The one-dimensional soft-Coulomb model of [Be–He]³⁺

Three electrons on a continuous line repel by w(r) = 1/√(r² + 2.25), in atomic units. Fixed nuclei of charges 4 and 2 at x = −0.5 and 0.5 attract each with v(x) = −4/√((x + 0.5)² + 2.25) − 2/√((x − 0.5)² + 2.25). E is the lowest quartet. Nuclear repulsion is not included.

Bounds, including those on v, orbital energies and Onsager's cost, are rounded outwards (lower ones down, upper ones up). Gaps and the percentage recovered come from the printed numbers.

Cutting the line at ±10 with Neumann conditions can only lower E, and v ≥ −0.605 outside. With one, two or three electrons out there, their repulsion dropped and the rest bounded as below, the energy is at least −5.384 − 0.605 = −5.989, −3.335 − 2 × 0.605 = −4.545 or −3 × 0.605 = −1.815. So a lower bound for |x| < 10 holds on the whole line, up to −5.989.

At the nuclei, v(−0.5) = −8/3 − 2/√3.25 = −3.776 and v(0.5) = −4/√3.25 − 4/3 = −3.552. Inside the cuts, orbitals 1 to 7 have energies of at least −3.335, −2.483, −1.863, −1.428, −1.120, −0.898, −0.744. Dropping w gives E ≥ −3.335 − 2.483 − 1.863 = −7.681.

Onsager: w is positive definite, so the three electrons with countercharges 1.3 and 1 at −0.5 and 0.5 have energy ≥ 0, self-terms included. In place of their repulsion, v becomes −2.7/√((x + 0.5)² + 2.25) − 1/√((x − 0.5)² + 2.25), at a cost of ½(3 + 1.3² + 1²)w(0) + 1.3w(1) ≤ 2.618. The new levels inside the cuts give E ≥ −1.993 − 1.363 − 0.956 − 2.618 = −6.930, recovering 65% of w's effect (about 1.15).

A preliminary trial state gives E ≤ −6.52. Bazley's inequality w ≥ P[P(w + c)⁻¹P]⁻¹P − c holds for any projection P and shift c > 0. If P keeps the orbital products with energy under the cutoff −6.52 + 3c, all others stay at or above −6.52, and a finite matrix gives the bound. Projected singly, the pairs in the orbitals (1,2,3), even or odd under exchange, would trade means for harmonic means:
pair | number | ⟨w⟩ | 1/⟨1/(w + 0.05)⟩ − 0.05
(1,2) odd | 1 | 0.496 − 0.056 ≈ 0.440 | 0.419
(1,3) odd | 1 | 0.418 − 0.015 ≈ 0.403 | 0.378
(2,3) odd | 1 | 0.418 − 0.072 ≈ 0.346 | 0.306
First order is about −7.681 + 0.440 + 0.403 + 0.346 ≈ −6.492. The cutoff −6.37 keeps seven quartets and gives −6.552. The best trial state's main configurations in the first eight orbitals have these uncertified weights.
orbitals | energy | in that matrix's lowest state | in the best trial state
(1,2,3) | −3.335 − 2.483 − 1.863 = −7.681 | 0.9635 | 0.9553
(1,2,5) | −3.335 − 2.483 − 1.120 = −6.938 | 0.0206 | 0.0253
(1,3,4) | −3.335 − 1.863 − 1.428 = −6.626 | 0.0155 | 0.0179
(1,2,7) | −3.335 − 2.483 − 0.744 = −6.562 | 0.0004 | 0.0007
(1,3,6) | −3.335 − 1.863 − 0.898 = −6.096 | left out | 0.0004
all others | – | under 0.0005 | 0.0004

Rayleigh–Ritz with walls at ±10 gives upper bounds, and gaps are relative to w's effect, 1.15.
c | cutoff | Neumann states | lower | upper | gap | time
0.05 | −6.37 | 7 | −6.552 | −6.525 | 2.3% | 30 ms
0.3 | −5.62 | 19 | −6.5331 | −6.5267 | 0.56% | 30 ms
0.7 | −4.42 | 62 | −6.5284 | −6.5271 | 0.11% | 40 ms
1.5 | −2.02 | 282 | −6.52751 | −6.52740 | 0.0096% | 60 ms
3 | 2.48 | 1180 | −6.5274342 | −6.5274283 | 0.00051% | 0.59 s
With fewer states, Neumann cuts at ±2 give −6.649 inside but only −8.541 outside, and walls there give −4.355. Neumann cuts at ±5 give −6.543 inside but only −6.580 outside, and walls there give −6.513. Altogether −6.5274342 ≤ E ≤ −6.5274283.

Moving the two nuclei gives:
distance | nuclear repulsion | that plus E
0.5 | 8w(0.5) = 5.0596 | [−1.53328, −1.53324]
1 | 8w(1) = 4.43760157 | [−2.0898327, −2.0898267]
1.5 | 8w(1.5) = 3.7712 | [−2.65709, −2.65705]
2.5 | 8w(2.5) = 2.7440 | [−3.42821, −3.42813]
The total falls at each step outwards.